Exactly solvable pieces for the spin-5/2 Heisenberg model on the pendant-spin dice lattice, J = (1, 1, 1)

Spins 5/2 sit on the infinite dice lattice with one extra site hanging from every site. Its 2D cell has six sites (A, B1, B2, C1, C2, D), and B1(1,0) is B1 shifted by (1,0) cells. Each cell's nine bonds form three symmetry classes:
class 1, J₁ = 1: A–B1, A–B1(1,0), A–B1(0,1), A–B2, A–B2(−1,0), A–B2(0,−1) (making a connected net)
class 2, J₂ = 1: B1–C2, B2–C1 (to the pendant sites, making dimers)
class 3, J₃ = 1: A–D (to the pendant sites, making dimers)
H = Σ J Sᵢ·Sⱼ counts each bond once, with ħ = 1. Bound the ground-state energy per site, e.

Decimal bounds are rounded outwards (lower ones down, upper ones up). Gaps and percentages come from the printed numbers.

Let cₖ be the mean of ⟨S·S⟩ over class k. The classes have 1, 1/3 and 1/6 bonds per site, so e = c₁ + (1/3)c₂ + (1/6)c₃. An operator inequality on a small piece, averaged over its symmetry copies, constrains c₁, c₂ and c₃ in any state. Minimizing e under such constraints gives a lower bound. A piece's sites are numbered as listed, and a sum of spins shares its letter with its quantum number.

Single bonds allow −35/4 ≤ c₁, c₂, c₃ ≤ 25/4, so e ≥ −105/8, with the optimum c = (−35/4, −35/4, −35/4).

Stars.
(a) On the three-arm star {A, B1, B2, D}, K = S₂+S₃+S₄ and T = S₁+K give S₁·K = (1/2)T(T+1) − (1/2)K(K+1) − 35/8, with minimum −85/4 at (K, T) = (15/2, 5) (next −75/4 at (13/2, 4), then −65/4 at (11/2, 3)). Its bonds 1–2, 1–3 (class 1) and 1–4 (class 3) give 2c₁ + c₃ ≥ −85/4, which the last optimum's −105/4 violates.
(b) The three-arm star {B1, A, C2, A(−1,0)} has the levels of (a). Its bonds 1–2, 1–4 (class 1) and 1–3 (class 2) give 2c₁ + c₂ ≥ −85/4, which the last optimum's −105/4 violates.
By (a) and (b), e = (1/6)(2c₁ + c₃) + (1/3)(2c₁ + c₂) ≥ −85/24 − 85/12 = −85/8, now at c = (−25/4, −35/4, −35/4).

Complete multipartite pieces.
(c) On the square {A, A(1,0), B2, B1(1,0)} (opposite corners first), K = S₁+S₂, L = S₃+S₄ and T = K+L give K·L = (1/2)T(T+1) − (1/2)L(L+1) − (1/2)K(K+1), with minimum −30 at (K, L, T) = (5, 5, 0) (next −29 at (5, 5, 1)). Its four bonds of class 1 give 4c₁ ≥ −30, which the last optimum's −25 satisfies.
They gain nothing, as c = (−25/4, −35/4, −35/4) still satisfies the one inequality kept for these pieces.

Trial states give upper bounds.
Put B1, B2 and D down and A, C1 and C2 up in every cell. Then 6 of 6, 2 of 2 and 1 of 1 bonds are antiparallel, so c = (−25/4, −25/4, −25/4) and e ≤ −75/8 = −9.375.
On each antiparallel bond, with i up and j down, now apply exp(−2iθ SˣᵢSʸⱼ), and write s = sin θ, u = cos θ. These gates commute, and a partner of spin S shortens a site's mean spin by u^(2S). Summing 2S over a site's partners gives m = 35 (A), 20 (B1, B2) and 5 (C1, C2, D). With g = uᵐ⁻¹, a gated bond's ⟨S·S⟩ is multiplied by gᵢgⱼ + s(gᵢ + gⱼ):
  c₁ = −(25/4)u⁵³ − (25/4)su¹⁹ − (25/4)su³⁴
  c₂ = −(25/4)u²³ − (25/4)su⁴ − (25/4)su¹⁹
  c₃ = −(25/4)u³⁸ − (25/4)su⁴ − (25/4)su³⁴
At s = 0.04, c ≈ (−6.4798, −6.6314, −6.5552) and e ≤ −9.7828.

Each row keeps the pieces above it, except in the last column. Gaps run from the exact fractions above to the −9.7828 of the gated state, relative to its magnitude.
pieces added | inequalities kept for these pieces (the strongest for each left side) | e ≥ | gap | e ≥ from these and single bonds
single bonds | 6 | −13.1250 | 34% | −13.1250
stars | 8 | −10.6250 | 8.6% | −10.6250
complete multipartite pieces | 1 | −10.6250 | 8.6% | −11.8750
The last column also rests on:
  for complete multipartite pieces, e = (1/3)c₂ + (1/6)c₃ + (1/4)(4c₁) ≥ −35/12 − 35/24 − 15/2 = −95/8
Of the inequalities kept in all rows together, six aren't printed above, as no bound in the table needs them.

So −10.6250 ≤ e ≤ −9.7828. The gated state leaves slack 1.7352 in (a) and 1.6590 in (b). Multiplied by 1/6 and 1/3, that is 34% and 66% of the gap of 0.8422. With e ≤ −9.7828, the inequalities above force −7.500 ≤ c₁ ≤ −5.407; c₂ ≤ −3.723; c₃ ≤ −1.196.